Frustrating spins 3/2 on an edge-capped square

All 5 sites have spin s = 3/2. H = Σ J Sᵢ·Sⱼ over 6 bonds:
J = 2 on 1–5, 2–5
J = 1 on 1–4, 2–3
J = x on 1–2, 3–4
As x rises from 0, bound the first point x* at which the ground state's total spin changes.

Bounds are rounded outwards (lower ones down, upper ones up), and the intercepts and slopes of the states' lines are rounded up. Percentages come from the printed bounds.

Write H = A + xB. For x ≤ 0, Lieb–Mattis applies to the sublattices {1,2} and {3,4,5}, of spins 2×3/2 = 3 and 3×3/2 = 9/2, so S = 3/2. Let E be the lowest energy with S = 3/2, and F that of the other 7 sectors. Certified diagonalization (<0.1 s) gives, at x = 0:
S | multiplets | energy ≥ | slope ⟨B⟩ ≤
1/2 | 20 | −16.449 | 0.820
3/2 | 34 | −17.394 | 4.067
5/2 | 36 | −15.490 | 4.240
7/2 | 30 | −12.824 | 4.399
9/2 | 20 | −9.324 | 4.483
The 3 sectors left out have energy ≥ −3.796.

Split B into solvable pieces:
  S₁·S₂ ≥ −(3/2)×(3/2 + 1) = −3.75
  S₃·S₄ ≥ −(3/2)×(3/2 + 1) = −3.75
So B ≥ −3.75 − 3.75 = −7.5. By Weyl, F ≥ −16.449 − 7.5x while E's state at x = 0 gives E ≤ −17.393 + 4.067x, so x* ≥ 0.944/11.567 ≥ 0.0816.

E and F are concave, so they lie above their chords and below their states' lines ⟨A⟩ + x⟨B⟩. The spin holds while one of E's lines is under F's chords, and has changed once one of F's lines is under E's chords. A coarse scan first finds the spin changed at x = 0.5, so start there.
x = 0.5: E ≥ −15.576 with line −16.987 + 2.825x, and F ≥ −16.248 (S = 1/2) with line −16.141 − 0.21x.
  −17.393 + 4.067x minus F's chord is −0.944 at 0 and 0.8885 at 0.5, so x* ≥ 0.5×0.944/1.8325 ≥ 0.257.
  −16.141 − 0.21x minus E's chord is 1.253 at 0 and −0.67 at 0.5, so x* ≤ 0.5×1.253/1.923 ≤ 0.326.
x = 0.3: E ≥ −16.231 with line −17.313 + 3.613x, and F ≥ −16.266 (S = 1/2) with line −16.369 + 0.348x.
  −17.313 + 3.613x minus F's chord is −0.864 at 0 and 0.0369 at 0.3, so x* ≥ 0.3×0.864/0.9009 ≥ 0.2877.
  −16.369 + 0.348x minus E's chord is 1.025 at 0 and −0.0336 at 0.3, so x* ≤ 0.3×1.025/1.0586 ≤ 0.2905.
x = 0.289: E ≥ −16.27 with line −17.3216 + 3.6391x, and F ≥ −16.2691 (S = 1/2) with line −16.3763 + 0.3715x.
  [0, 0.289] is safe: at worst, at 0.289, −16.2699 < −16.2691.
  −17.3216 + 3.6391x minus F's chord is −0.0008001 at 0.289 and 0.03613 at 0.3, so x* ≥ 0.289 + 0.011×0.0008001/0.0369301 ≥ 0.2892.
  −16.3763 + 0.3715x minus E's chord is 0.0010635 at 0.289 and −0.03385 at 0.3, so x* ≤ 0.289 + 0.011×0.0010635/0.0349135 ≤ 0.2894.

So 0.2892 ≤ x* ≤ 0.2894. The width is 0.069% of the lower end, and Weyl's bound reached 28% of that end. To first order in x, S = 1/2 would cross at (−16.449 + 17.394)/(4.067 − 0.82) ≈ 0.291. Classical spins start to cant near 0.293. Further diagonalization finds a ground state with S = 1/2 at x = 0.29, 0.5, 1, 1.5, 2 and 3; S = 3/2 at x = 5 and 10.